A perturbation series with a proved remainder for a cosine potential between two walls

A particle on 0 < θ < π, with ψ = 0 at both ends, has H = −d²/dθ² + V with V = gP and P = −cos 2θ (ħ²/2m = 1). E₀ is its lowest energy. Enclose E₀ for every g ≥ 0.

Bounds are rounded outwards (lower ones down, upper ones up). Percentage gaps come from the rounded numbers as printed.

Writing ψ = f(θ) sin θ turns H into −∇² + V on f, where ∇²f = f″ + 2f′ cot θ, with weight sin²θ, and V gains the constant 1. Put c = cos θ ∈ [−1, 1].

For W = w(c) sin θ, E₀ lies between the extremes of the local energy of exp(−∫W), U = V + div W − W², where div W = 3cw − (1 − c²)dw/dc. Expand W = gW₁ + g²W₂, and make U constant order by order. At order k, div Wₖ must be a source's mean minus that source, where ⟨cⁿ⁺²⟩/⟨cⁿ⟩ = (n + 1)/(n + 4) and odd moments vanish.

Order 1. The source is P = 1 − 2c², with mean −1/2 + 1 = 1/2. So div W₁ = 2c² − 1/2 and W₁ = (c/2) sin θ.

Order 2. The source is −W₁² = c⁴/4 − c²/4, with mean 1/32 − 1/16 = −1/32. So div W₂ = −c⁴/4 + c²/4 − 1/32 and W₂ = (c/32 − c³/24) sin θ.

What remains is U = 1 + g/2 − g²/32 + g³A − g⁴W₂², with A = −2W₁W₂ = −c⁶/24 + 7c⁴/96 − c²/32. Now
  96A + 2/5 = −4c⁶ + 7c⁴ − 3c² + 2/5 = 4(c² − 1/4)²(1 − c²) + (c² − 3/8)² + 3/320 ≥ 0
  1/16 − 96A = 4c⁶ − 7c⁴ + 3c² + 1/16 = 4c²(c² − 7/8)² + (1/16)(1 − c²) ≥ 0
and as |cⁿ sin θ| ≤ √(nⁿ/(n + 1)ⁿ⁺¹), |W₂| ≤ (1/96)(3√3/4 + 3/2) ≤ √(1/1175). So
  1 + g/2 − g²/32 − g³/240 − g⁴/1175 ≤ E₀ ≤ 1 + g/2 − g²/32 + g³/1536

At three couplings, the last bounds on E₀ and their gap as a share of the second-order term are
g | lower | upper | numerical (uncertified) | size of that term | gap
1/2 | 1.24161 | 1.24227 | 1.24194 | 0.00781 | 8.5%
2 | 1.828 | 1.881 | 1.859 | 0.125 | 42%
8 | −2.7 | 3.4 | 2.3 | 2.00 | 305%